Which orbitals give the best lower bound from a few operators: 6 electrons in 5 orbitals of formamidine with its H4–N1–C–N3 dihedral at 120°

Formamidine (CH₄N₂, SMILES NC=N, with its heavy atoms numbered from the left), turned about its N1–C bond so that the dihedral H4–N1–C–N3 is 120° (from 8°). Bond lengths in Å: C–N3 1.26; N1–H4 1.01. We keep 6 electrons in 5 atom-centred combinations of RHF/6-31G* orbitals, and freeze the other 18. They are 1 = sp(N1→H4), 2 = s(H4), 3 = p(N1), 4 = p(C), 5 = p(N3).

Let a_p and b_p remove an up and a down electron from orbital p, and E_pq = a_p†a_q + b_p†b_q. Then H = Σ h_pq E_pq + ½ Σ (pq|rs) (E_pq E_rs − δ_qr E_ps) is defined by these rounded integrals, with h_pq = h_qp and (pq|rs) = (qp|rs) = (rs|pq). Any others are set to zero. That can drop small repulsion integrals, apart from their mean field, which we add to h. With that and the rounding, this H is only a model of the active space. Energies are in millihartree.
h11 = −3009, h22 = −2078, h33 = −2636, h44 = −1935, h55 = −1671, h12 = −444, h13 = −32, h14 = 69, h15 = −9, h23 = −17, h24 = −7, h25 = −2, h34 = −72, h35 = −6, h45 = −142
(11|11) = 954, (11|22) = 533, (11|33) = 673, (11|44) = 320, (11|55) = 207, (22|22) = 799, (22|33) = 396, (22|44) = 236, (22|55) = 165, (33|33) = 659, (33|44) = 328, (33|55) = 217, (44|44) = 629, (44|55) = 363, (55|55) = 712
(12|12) = 17, (13|13) = 67, (14|14) = 2, (23|23) = 6, (34|34) = 3, (45|45) = 7
(11|13) = 5, (11|14) = 15, (11|34) = −4, (11|35) = 8, (11|45) = −8, (22|12) = 32, (22|13) = 5, (22|14) = 6, (22|23) = −8, (22|24) = 2, (22|25) = −2, (22|35) = 2, (22|45) = −4, (33|12) = −11, (33|13) = 14, (33|14) = 3, (33|23) = 5, (33|34) = −2, (33|35) = 7, (33|45) = −7, (44|12) = −3, (44|13) = −7, (44|34) = −5, (44|45) = −10, (55|12) = −2, (55|13) = −5, (55|14) = 2, (55|15) = −2, (55|23) = −2, (55|34) = −6, (55|35) = 7, (55|45) = −12
(13|14) = −2, (13|15) = 2, (13|23) = 5, (13|34) = −2

E₀ is the lowest energy of this finite-basis H for 6 electrons with total spin 0. ⟨H⟩ is linear in the moments γ_pq = ⟨E_pq⟩ and Γ(pq|rs) = ⟨E_pq E_rs⟩ − δ_qr γ_ps, the spin-free one- and two-electron reduced density matrices (RDMs). As H is real, we can take the state to be real, with γ_pq = γ_qp and Γ(pq|rs) = Γ(rs|pq) = Γ(qp|sr). Minimizing ⟨H⟩ over all values of the moments that meet a chosen set of necessary conditions is a semidefinite program, and gives a lower bound (the variational 2-RDM method, or bootstrap).

Our operators are the excitations E_pq, the triplet excitations M_pq = √6 b_p†a_q, the singlet pairs S_pq = b_q a_p + b_p a_q, the triplet pairs T_pq = √6 a_q a_p, the hole pairs S† and T†, and c_p = √2 a_p and c†. The square roots only clear fractions. Averaging a state over all directions of its spin leaves γ and Γ unchanged, so we always do so, for trial states too. Then γ and Γ determine the averages of our operators' products. Normal ordering gives
⟨M_pq†M_rs⟩ = 3δ_pr γ_qs − Γ(qp|rs) − 2Γ(qs|rp)
⟨T_pq†T_rs⟩ = Γ(pr|qs) − Γ(ps|qr)
For holes, add 2δ_pq w_rs + 2δ_rs w_pq − δ_ps w_rq − δ_rq w_ps to each Γ(pq|rs), where w = δ − γ.

The N-representability conditions that we impose are:
- Sum rules, two for the number of electrons and one for the total spin: Σ γ_pp = 6, Σ_r Γ(pq|rr) = 5γ_pq and Σ_r Γ(pr|rq) = −γ_pq.
- Box bounds: 0 ≤ γ_pp ≤ 2, 0 ≤ Γ(pp|qq) ≤ 4, and any other γ is within ±1 and Γ within ±2.
- ⟨A†A⟩ ≥ 0 for each single operator A above.
- The square O†O has ⟨O†O⟩ ≥ 0 for every real combination O of the operators in a chosen basis, so that their moment matrix ⟨A†B⟩ is positive semidefinite. It has a block for each type of operator, and the constant 1 counts as type E. Complete blocks give the P (S, T), Q (S†, T†) and G (E, M) conditions.

This H is small enough to diagonalize, so we do that first. To make a trial state, we take the main kets of the exact lowest state, and optimize and round their amplitudes. This trial state, which we don't normalize, gives an upper bound. In its kets, pq creates the singlet pair a_p†b_q† + a_q†b_p†, and pp creates a_p†b_p†.
ψ = 100|11 33 45⟩ + 92|12 33 45⟩ + 88|11 33 55⟩ + 78|12 33 55⟩ + 59|22 33 45⟩ + 52|11 33 44⟩ + 49|12 33 44⟩ + 48|22 33 55⟩ + 32|22 33 44⟩ − 27|11 35 44⟩ + 26|11 34 55⟩ − 22|12 35 44⟩ + 20|12 34 55⟩ − 12|14 33 55⟩ + 12|15 33 44⟩ − 12|22 35 44⟩ + 11|22 34 55⟩ + 10|11 25 33⟩ + 10|25 33 44⟩ − 9|24 33 55⟩ − 7|15 22 33⟩ + 5|11 24 33⟩ + 4|11 44 55⟩ − 3|11 24 35⟩ + 3|12 44 55⟩ − 3|14 22 33⟩ − 2|11 22 45⟩ + 2|11 23 55⟩ + 2|13 44 55⟩ + 2|14 22 35⟩
Its energy is U ≈ −9384.647, and its correlation energy, counted from the determinant of its most occupied natural orbitals, is 43. The orbitals hold 1.22, 0.77, 1.93, 0.90 and 1.17 electrons, each rounded separately. By the gap we mean U minus the lower bound, and by a gain or loss a rise or fall of the lower bound. We also solve with complete blocks beforehand, and use that bound and E₀ to judge our progress and decide when to stop.

We start with these operators in the basis:
Complete blocks: E, S†
The bound is then −9393.43.

A complete block is the same condition in any orbitals, but a few operators are not, and nor are the box bounds. We add up to 11 operators in these orbitals, and then start again in delocalized orbitals that span the same space. To set that budget, we made a first run in each set of orbitals, not shown here. Each could go past 11 operators while its gap was still large, but had to stop once it had 23 or more. They added 12 and 11 respectively. We took the smallest number, but at least 11. At each step we look for single operators or small groups that would rule out the current minimizer, and shortlist them, mainly by cheap estimates that use ψ. We try each candidate by solving again, and keep the one that raises the bound most per operator. Those that we show or work through are picked afterwards: the winner, and a sample that favours large gains and violations. Choices are made before rounding, and ties or very near ties are broken arbitrarily. Gains, losses and computed bounds follow from the rounded gaps, so a very small gain or loss shows as zero. Moments, matrix entries, weights and other diagnostics are each rounded from unrounded values, so they can disagree in the last digits, or show as zero when small. Numbers are computed in floating point unless they are called proved. Proved bounds are rounded outwards, and the windows between them come from the printed numbers, as do percentages. By the minimizer we mean the optimal moments, taken near their analytic centre if they aren't unique.

The dual solution is a certificate: it writes ⟨H⟩ as the bound plus nonnegative terms, such as weighted squares. A term's slack is its value in ψ, so the slacks add up to the gap and show where the bound, or ψ, falls short. In a tight certificate, an operator's square can therefore have a large weight only if the operator nearly annihilates ψ. A certificate's split into squares isn't unique, so squares that we quote in different places can come from different splits. In tables, O combines the new operators, and perhaps some already in the basis, so that its square has a negative average at the minimizer.

Step 1. The gap is 8.78. We try 22 candidates, and show 6.
add | O | ⟨O†O⟩ | in ψ | gain
M11, M22, M42 | M11 + M22 − 0.2 M42 | −0.050 | 0.017 | 1.95
M34, M45, M55 | M45 + M55 − 0.6 M34 | −0.036 | 0.021 | 0.75
T12, T14 | T12 − 0.1 T14 | −0.014 | 0.0014 | 0.89
T12†, T24† | T12† + 0.1 T24† | −0.018 | 0.0014 | 1.44
T25†, T35†, T45† | T45† − 0.3 T35† + 0.1 T25† | −0.021 | 0.0006 | 1.97
T25†, T45† | T45† + 0.1 T25† | −0.018 | 0.0006 | 1.77
We keep T25† and T45†. To see why T45† and T25† go together, note that T45†|11 25 33⟩ = −T25†|11 33 45⟩. These kets have amplitudes 10 and 100 in ψ, so they cancel in T45† + 0.1 T25†. Its square averages to 0.00062 in ψ, against 0.012 for T45† alone. The new certificate has T25† in the square of T45† + 0.09 T25†, with weight 154.

Step 2. The gap is 7.01. We try 22 candidates, and show 8.
Slack in each block or other part of the certificate, leaving out any that rounds to zero: E 3.9, S† 3.0, T† 0.1.
(a) The minimizer has Γ(12|21) = 0.570 (0.540 in ψ; coefficient 17 in ⟨H⟩, counting every term with this moment) and γ22 = 0.777 (0.771 in ψ). For A = T12† and B = T25†,
⟨A†A⟩ = 6 − 3γ11 − 3γ22 + Γ(11|22) − Γ(12|21) = 0.012
⟨A†B⟩ = 3γ15 + Γ(12|25) − Γ(15|22) = 0.202, ⟨B†B⟩ = 6 − 3γ22 − 3γ55 + Γ(22|55) − Γ(25|52) = 1.48
So O = A − 0.1B has ⟨O†O⟩ = −0.014, against 0.0050 in ψ.
Adding T12† gains 1.20.
(b) The minimizer has Γ(44|45) = 0.370 (0.362 in ψ; coefficient −20 in ⟨H⟩) and Γ(44|55) = 0.777 (0.768 in ψ). For A = M54, B = M44 and C = M53,
⟨A†A⟩ = 3γ44 − 2Γ(44|55) − Γ(45|54) = 0.617
⟨A†B⟩ = −3Γ(44|45) = −1.110, ⟨B†B⟩ = 3γ44 − 3Γ(44|44) = 1.97
⟨A†C⟩ = 3γ34 − 2Γ(34|55) − Γ(35|54) = 0.47, ⟨B†C⟩ = −2Γ(34|45) − Γ(35|44) = −0.45, ⟨C†C⟩ = 3γ33 − 2Γ(33|55) − Γ(35|53) = 2.35
So O = A + 0.5B − 0.1C has ⟨O†O⟩ = −0.026, against 0.016 in ψ.
Adding M44, M53 and M54 gains 0.48.
(c) The minimizer has Γ(11|22) = 0.587 (0.553 in ψ) and Γ(12|21) = 0.570 (0.540 in ψ; coefficient 17 in ⟨H⟩). For A = M12 and B = M22,
⟨A†A⟩ = 3γ22 − 2Γ(11|22) − Γ(12|21) = 0.5863
⟨A†B⟩ = −3Γ(12|22) = −1.0140, ⟨B†B⟩ = 3γ22 − 3Γ(22|22) = 1.733
So O = A + 0.6B has ⟨O†O⟩ = −0.0066, against 0.018 in ψ.
Adding M12 and M22 gains 0.12.
Gains from other candidates: M11 and M12 → 0.17; M11, M22 and M41 → 0.73; S44, S45 and S55 → 0.58; T15, T35 and T45 → 0.45; T35† → 0.20.
We keep T12†, which puts a triplet pair into sp(N1→H4) and s(H4). Note that T12†|14 33 55⟩ = −T25†|11 33 45⟩. These kets have amplitudes −12 and 100 in ψ, so they cancel in T12† − 0.12 T25†. Its square averages to 0.0039 in ψ, against 0.028 for T12† alone. The new certificate has T12† in the square of T12† − 0.14 T25† + …, with weight 123.

Step 3. The gap is 5.81. We try 22 candidates, and show 9.
Terms with most slack, taking at most one from each block: the square of S15† − 0.94 S14† − 0.79 S24† + 0.69 S25† + … with weight 30 has 1.5; the square of E44 − 0.8 E22 + 0.77 E55 − 0.58 + … with weight 102 has 1.3.
The off-diagonal moments that lower the minimizer's energy most, relative to ψ, are γ14 = −0.132 (−0.117 in ψ; coefficient 138 in ⟨H⟩), γ34 = 0.283 (0.274 in ψ; coefficient −144 in ⟨H⟩), Γ(13|13) = −0.014 (−0.005 in ψ; coefficient 67 in ⟨H⟩) and γ23 = 0.040 (0.028 in ψ; coefficient −34 in ⟨H⟩).
add | O | ⟨O†O⟩ | in ψ | gain
M12, M22, M42 | M12 + 0.6 M22 − 0.1 M42 | −0.020 | 0.0031 | 1.45
M14, M44, M54 | M54 + 0.57 M44 − 0.1 M14 | −0.0065 | 0.032 | 0.02
M45, M55 | M45 + 0.85 M55 | −0.010 | 0.019 | 0.05
S11, S12, S22 | S12 − 0.9 S22 − 0.4 S11 | −0.016 | 0.0010 | 0.46
S12, S22 | S22 − 0.6 S12 | −0.0046 | 0.0043 | 0.08
S44, S45, S55 | S45 − 0.7 S44 − 0.7 S55 | −0.038 | 0.017 | 0.46
T14† | T12† − 0.2 T14† | −0.0066 | 0.0043 | 0.79
T23† | T12† − 0.5 T23† | −0.0076 | 0.00065 | 0.67
T24† | T12† + 0.13 T24† | −0.0068 | 0.0012 | 0.81
We keep T24†, which puts a triplet pair into s(H4) and p(C). Note that T12†|15 33 44⟩ = −T24†|11 33 45⟩. These kets have amplitudes 12 and 100 in ψ, so they cancel in T12† + 0.12 T24†. Its square averages to 0.00083 in ψ, against 0.028 for T12† alone. The new certificate has T24† in the square of T12† + 0.17 T45† + 0.12 T24† + …, with weight 170, and its cross terms with T24† supply 118 of the coefficient 138 of γ14 in ⟨H⟩.

Steps 4 and 5, showing only what we keep:
step | gap | add | O | ⟨O†O⟩ | in ψ | gain
4 | 5.00 | M11, M12, M21, M41 | M11 + 0.6 M21 − 0.5 M12 − 0.1 M41 | −0.024 | 0.0031 | 1.31
5 | 3.69 | S44, S45, S55 | S45 − 0.7 S44 − 0.7 S55 | −0.044 | 0.017 | 0.47

With 11 operators added, the bound is −9387.87 and the gap is 3.22.

The sum-of-squares certificate for the conditions that we chose, rounded to rational numbers and verified in exact arithmetic, proves E₀ ≥ −9387.87. These are some of its main squares:
weight | operator | slack
294 | E22 + 0.55 E12 − 0.36 E21 − 0.91 + … | 0.27
184 | E11 − 0.61 E55 − 0.58 E12 − 0.47 E44 + … | 0.35
86 | M11 + 0.63 M21 − 0.49 M12 − 0.09 M41 | 0.18
The operator E22 − 0.8 E21 takes an electron from the antibonding combination of s(H4) and sp(N1→H4), φ2 − 0.8φ1 (where φ_p is orbital p), which holds only 0.019 electrons. So its square averages to only 0.045 in ψ, against 1.0 for E22 alone.

With the trial state, we have proved −9387.87 ≤ E₀ ≤ −9384.64, a window of 3.23, or 7.5% of ψ's correlation energy. Our earlier diagonalization gave E₀ ≈ −9385.45, so the lower bound is off by 2.42 and the upper by 0.81.

Now take delocalized orbitals. In terms of the first set of orbitals χ, they are:
1 = σ(N1–H4) ≈ 0.78χ1 + 0.61χ2 + 0.06χ3 − 0.11χ4
2 = p(N1) + π(C–N3) ≈ 0.05χ2 + 0.69χ3 + 0.55χ4 + 0.46χ5
3 = p(N1) − π(C–N3) ≈ −0.06χ1 − 0.08χ2 + 0.69χ3 − 0.33χ4 − 0.63χ5
4 = π*(C–N3) ≈ 0.18χ2 − 0.19χ3 + 0.74χ4 − 0.62χ5
5 = σ*(N1–H4) ≈ 0.62χ1 − 0.77χ2 + 0.16χ4 − 0.07χ5
The integrals are rounded afresh, so E₀ may change a little:
h11 = −3090, h22 = −2351, h33 = −2189, h44 = −1714, h55 = −1985, h12 = −46, h13 = 39, h14 = 20, h15 = −347, h23 = −350, h24 = −12, h25 = −2, h34 = 192, h35 = 34, h45 = 56
(11|11) = 758, (11|22) = 397, (11|33) = 375, (11|44) = 282, (11|55) = 670, (22|22) = 426, (22|33) = 410, (22|44) = 401, (22|55) = 373, (33|33) = 417, (33|44) = 400, (33|55) = 353, (44|44) = 509, (44|55) = 275, (55|55) = 652
(12|12) = 28, (13|13) = 28, (14|14) = 13, (15|15) = 162, (23|23) = 152, (24|24) = 75, (25|25) = 14, (34|34) = 89, (35|35) = 16, (45|45) = 23
(11|12) = 36, (11|13) = −33, (11|14) = 26, (11|15) = 64, (11|23) = 156, (11|24) = −9, (11|25) = −4, (11|34) = −80, (11|45) = −60, (22|12) = 2, (22|13) = 6, (22|14) = −17, (22|15) = 79, (22|23) = 41, (22|24) = 7, (22|25) = 5, (22|34) = −28, (22|35) = −12, (22|45) = 14, (33|13) = 3, (33|14) = −10, (33|15) = 74, (33|23) = 16, (33|24) = −27, (33|34) = 10, (33|35) = −8, (33|45) = 15, (44|12) = −17, (44|13) = 13, (44|14) = −20, (44|15) = 30, (44|23) = −85, (44|24) = 24, (44|25) = 12, (44|34) = 25, (44|35) = −7, (44|45) = 45, (55|12) = 26, (55|13) = −33, (55|14) = 28, (55|15) = 24, (55|23) = 136, (55|24) = −6, (55|25) = −10, (55|34) = −72, (55|45) = −60
(12|13) = 20, (12|14) = −3, (12|15) = 2, (12|23) = 22, (12|24) = −9, (12|25) = 11, (12|34) = −7, (12|35) = 14, (12|45) = −13, (13|14) = −13, (13|15) = 6, (13|23) = −8, (13|25) = 14, (13|34) = 2, (13|35) = 12, (13|45) = 3, (14|15) = −26, (14|24) = −9, (14|25) = −8, (14|34) = 7, (14|45) = −10, (15|23) = 54, (15|24) = −14, (15|25) = 5, (15|34) = −19, (15|35) = −20, (15|45) = 19, (23|24) = −3, (23|25) = −5, (23|34) = −75, (23|35) = −8, (23|45) = −32, (24|25) = 10, (24|34) = −57, (24|35) = −11, (24|45) = 9, (25|34) = −8, (25|35) = 9, (34|35) = 11, (34|45) = 11, (35|45) = −9

As before, we first diagonalize H, solve with complete blocks, and make a trial state:
ψ = 1000|11 22 33⟩ − 117|11 22 44⟩ − 82|22 33 55⟩ − 81|11 23 44⟩ − 80|11 33 44⟩ − 20|11 22 34⟩ + 15|22 33 45⟩ − 13|13 22 55⟩ − 11|11 23 45⟩ − 10|11 22 45⟩ − 10|11 22 55⟩ + 10|11 24 33⟩ − 10|11 33 45⟩ + 10|15 22 34⟩ + 10|22 44 55⟩ − 8|11 33 55⟩ + 8|13 22 44⟩ − 7|12 33 44⟩ + 7|23 44 55⟩ + 7|33 44 55⟩ − 6|12 33 45⟩ − 6|22 33 44⟩ + 5|11 23 55⟩ − 4|15 22 33⟩ − 3|11 25 34⟩ + 3|12 33 55⟩ + 3|15 24 33⟩ + 3|22 34 55⟩ + 2|15 23 44⟩
Its energy is U ≈ −9389.770, and its correlation energy, counted from its first ket, is 43. The orbitals hold 1.98, 1.97, 1.96, 0.07 and 0.02 electrons.

With the same starting basis, the bound is −9395.07.

Step 1. The gap is 5.30. We try 22 candidates, and show 9.
Terms with most slack: the square of E13 − 0.85 E12 + 0.49 E44 − 0.39 E55 + … with weight 54 has 1.5; the square of S11† + 0.8 S23† − 0.52 S13† + 0.49 S14† + … with weight 65 has 0.6.
(a) The minimizer has γ23 = 0.026 (0.032 in ψ; coefficient −700 in ⟨H⟩). For A = T24† and B = T34†,
⟨A†A⟩ = 6 − 3γ22 − 3γ44 + Γ(22|44) − Γ(24|42) = 0
⟨A†B⟩ = −3γ23 + Γ(23|44) − Γ(24|43) = 0.012, ⟨B†B⟩ = 6 − 3γ33 − 3γ44 + Γ(33|44) − Γ(34|43) = 0
So O = A − B has ⟨O†O⟩ = −0.024, against 0.0063 in ψ.
Adding T24† and T34† gains 0.68.
(b) The minimizer has Γ(15|51) = 0.004 (−0.001 in ψ; coefficient 162 in ⟨H⟩) and Γ(55|55) = 0.0179 (0.0145 in ψ). For A = M11 and B = M55,
⟨A†A⟩ = 3γ11 − 3Γ(11|11) = 0
⟨A†B⟩ = −Γ(11|55) − 2Γ(15|51) = −0.012, ⟨B†B⟩ = 3γ55 − 3Γ(55|55) = 0.006
So O = A + 0.8B has ⟨O†O⟩ = −0.015, against 0.0047 in ψ.
Adding M11 and M55 gains 1.09.
(c) The minimizer has γ23 = 0.026 (0.032 in ψ; coefficient −700 in ⟨H⟩). For A = T24†, B = T34† and C = T25†,
⟨A†A⟩ = 6 − 3γ22 − 3γ44 + Γ(22|44) − Γ(24|42) = 0
⟨A†B⟩ = −3γ23 + Γ(23|44) − Γ(24|43) = 0.012, ⟨B†B⟩ = 6 − 3γ33 − 3γ44 + Γ(33|44) − Γ(34|43) = 0
⟨A†C⟩ = −3γ45 + Γ(22|45) − Γ(24|52) = −0.012, ⟨B†C⟩ = Γ(23|54) − Γ(24|53) = 0.008, ⟨C†C⟩ = 6 − 3γ22 − 3γ55 + Γ(22|55) − Γ(25|52) = 0.06
So O = A − B + 0.3C has ⟨O†O⟩ = −0.031, against 0.0024 in ψ.
Adding T24†, T25† and T34† gains 1.14.
Gains from other candidates: M11 and M13 → 0.37; M11, M13 and M55 → 1.54; M11 and M21 → 0.27; M11, M23 and M32 → 0.75; M11, M45 and M55 → 1.42; T14†, T24† and T34† → 1.10.
We keep M11 and M55. The new certificate has M55 in the square of M11 + 0.57 M55, with weight 145.

Step 2. The gap is 4.21. We try 27 candidates, and show 10.
Slack by part: single operators 0.72, E 2.12, M 0.53, S† 0.84.
(a) The minimizer has Γ(11|12) = 0.0060 (0.0026 in ψ; coefficient 72 in ⟨H⟩). For A = M11, B = M55 and C = M21,
⟨A†A⟩ = 3γ11 − 3Γ(11|11) = 0.0035
⟨A†B⟩ = −Γ(11|55) − 2Γ(15|51) = −0.0061, ⟨B†B⟩ = 3γ55 − 3Γ(55|55) = 0.011
⟨A†C⟩ = −3Γ(11|12) = −0.018, ⟨B†C⟩ = −Γ(12|55) − 2Γ(15|52) = −0.005, ⟨C†C⟩ = 3γ11 − 2Γ(11|22) − Γ(12|21) = 0.062
So O = A + 0.5B + 0.3C has ⟨O†O⟩ = −0.0066, against 0.0059 in ψ.
Adding M21 gains 0.47.
(b) The minimizer has Γ(15|51) = 0.0001 (−0.0010 in ψ; coefficient 162 in ⟨H⟩). For A = M11, B = M55 and C = M33,
⟨A†A⟩ = 3γ11 − 3Γ(11|11) = 0.0035
⟨A†B⟩ = −Γ(11|55) − 2Γ(15|51) = −0.0061, ⟨B†B⟩ = 3γ55 − 3Γ(55|55) = 0.0106
⟨A†C⟩ = −Γ(11|33) − 2Γ(13|31) = 0.0013, ⟨B†C⟩ = −Γ(33|55) − 2Γ(35|53) = 0.0076, ⟨C†C⟩ = 3γ33 − 3Γ(33|33) = 0.030
So O = A + 0.7B − 0.2C has ⟨O†O⟩ = −0.0013, against 0.0066 in ψ.
Adding M33 gains 0.07.
(c) The minimizer has Γ(23|23) = 0.022 (0.019 in ψ; coefficient 152 in ⟨H⟩). For A = M23 and B = M32,
⟨A†A⟩ = 3γ33 − 2Γ(22|33) − Γ(23|32) = 0.043
⟨A†B⟩ = −3Γ(23|23) = −0.067, ⟨B†B⟩ = 3γ22 − 2Γ(22|33) − Γ(23|32) = 0.084
So O = A + 0.7B has ⟨O†O⟩ = −0.010, against 0.0042 in ψ.
Adding M23 and M32 gains 0.70, and separately they gain 0.28 and 0.19.
Gains from other candidates: M13 → 0.45; M23, M32 and M45 → 1.16; M31 → 0.34; M32 → 0.19; M45 → 0.33; M54 → 0.34; T24†, T34† and T35† → 0.65.
We keep M21, which moves an electron from σ(N1–H4) to p(N1) + π(C–N3) and flips its spin. Since M21 puts an electron into the nearly full p(N1) + π(C–N3), it nearly annihilates ψ, and its square averages to only 0.078 there. The new certificate has M21 in the square of M11 + 0.58 M55 + 0.15 M21, with weight 147.

Step 3. The gap is 3.74. We try 27 candidates, and show 12.
Terms with most slack: the square of E44 + 0.73 E33 + 0.7 E22 − 2.84 + … with weight 310 has 0.7; the square of M45 with weight 13 has 0.6.
(a) The minimizer has γ23 = 0.027 (0.032 in ψ; coefficient −700 in ⟨H⟩). For A = T24† and B = T34†,
⟨A†A⟩ = 6 − 3γ22 − 3γ44 + Γ(22|44) − Γ(24|42) = 0
⟨A†B⟩ = −3γ23 + Γ(23|44) − Γ(24|43) = 0.009, ⟨B†B⟩ = 6 − 3γ33 − 3γ44 + Γ(33|44) − Γ(34|43) = 0
So O = A − B has ⟨O†O⟩ = −0.018, against 0.0063 in ψ.
Adding T24† and T34† gains 0.33.
(b) The minimizer has Γ(44|55) = 0.030 (0.003 in ψ) and Γ(45|55) = −0.008 (−0.002 in ψ; coefficient −120 in ⟨H⟩). For A = M45 and B = M55,
⟨A†A⟩ = 3γ55 − 2Γ(44|55) − Γ(45|54) = 0
⟨A†B⟩ = −3Γ(45|55) = 0.025, ⟨B†B⟩ = 3γ55 − 3Γ(55|55) = 0.011
So O = A − 0.8B has ⟨O†O⟩ = −0.033, against 0.037 in ψ.
Adding M45 gains 0.29.
(c) The minimizer has Γ(12|31) = −0.017 (−0.032 in ψ; coefficient 40 in ⟨H⟩). For A = M23, B = M11, C = M32 and D = M13,
⟨A†A⟩ = 3γ33 − 2Γ(22|33) − Γ(23|32) = 0.043
⟨A†B⟩ = −Γ(11|23) − 2Γ(12|31) = −0.011, ⟨B†B⟩ = 3γ11 − 3Γ(11|11) = 0.005
⟨A†C⟩ = −3Γ(23|23) = −0.067, ⟨B†C⟩ = −Γ(11|23) − 2Γ(12|31) = −0.011, ⟨C†C⟩ = 3γ22 − 2Γ(22|33) − Γ(23|32) = 0.083
⟨A†D⟩ = −2Γ(12|33) − Γ(13|32) = 0.007, ⟨B†D⟩ = 3γ13 − 3Γ(11|13) = 0.011, ⟨C†D⟩ = −3Γ(13|23) = 0.008, ⟨D†D⟩ = 3γ33 − 2Γ(11|33) − Γ(13|31) = 0.04
So O = A + 0.9B + 0.8C − 0.4D has ⟨O†O⟩ = −0.055, against 0.011 in ψ.
Adding M13, M23 and M32 gains 1.45, and separately they gain 0.34, 0.45 and 0.30.
Gains from other candidates: M13 → 0.34; M22 → 0.05; M23 → 0.45; M23 and M32 → 0.95; M23, M32 and M33 → 0.96; M23, M32 and M45 → 1.28; M32 → 0.30; M44 → 0.27; M54 → 0.27.
We keep M13, M23 and M32. Since M32 puts an electron into the nearly full p(N1) − π(C–N3), it nearly annihilates ψ, and its square averages to only 0.086 there. The new certificate has M32 in the square of M11 + 0.96 M23 + 0.78 M55 + 0.69 M32 + …, with weight 27.

Steps 4 to 8, showing only what we keep:
step | gap | add | O | ⟨O†O⟩ | in ψ | gain
4 | 2.292 | M45 | M45 − 0.8 M11 − 0.8 M55 | −0.013 | 0.035 | 0.284
5 | 2.008 | M44 | M44 − 0.7 M11 + 0.7 M55 | −0.010 | 0.0085 | 0.076
6 | 1.932 | M34 | M23 + M44 + M55 + 0.7 M32 + 0.3 M34 | −0.0086 | 0.0044 | 0.140
7 | 1.792 | M12 | M11 + 0.4 M55 + 0.2 M12 − 0.2 M13 + 0.1 M21 | −0.00093 | 0.0028 | 0.080
8 | 1.712 | M31 | M11 − 0.6 M21 − 0.6 M31 − 0.5 M13 + 0.5 M55 | −0.0046 | 0.0067 | 0.047

With 11 operators added, the bound is −9391.435 and the gap is 1.665.

The sum-of-squares certificate for the conditions that we chose, rounded to rational numbers and verified in exact arithmetic, proves E₀ ≥ −9391.435. These are some of its main squares:
weight | operator | slack
435 | E15 − 0.13 E14 − 0.11 E35 − 0.32 + … | 0.13
331 | E44 + 0.76 E33 + 0.75 E22 − 3.01 + … | 0.44
244 | S11† + 0.15 S12† − 0.13 S13† + 0.09 S15† + … | 0.01
The sum E22 + E33 + E44 counts the electrons in p(N1) + π(C–N3), p(N1) − π(C–N3) and π*(C–N3) together, and that number fluctuates much less than its parts: its variance is 0.0027 in ψ, against 0.13 for E44 alone.

With the trial state, we have proved −9391.435 ≤ E₀ ≤ −9389.769, a window of 1.666, or 3.9% of ψ's correlation energy. Our earlier diagonalization gave E₀ ≈ −9389.873, so the lower bound is off by 1.562 and the upper by 0.104.

Each set of orbitals has its own trial state, and complete blocks would leave them gaps of 1.411 and 0.708. So to compare them, we give how far each gap is above that:
operators added, at most | atom-centred orbitals | delocalized orbitals
0 | 7.37 | 4.59
2 | 5.60 | 3.50
4 | 3.59 | 3.03
7 | 3.59 | 1.300
9 | 2.28 | 1.084
11 | 1.81 | 0.957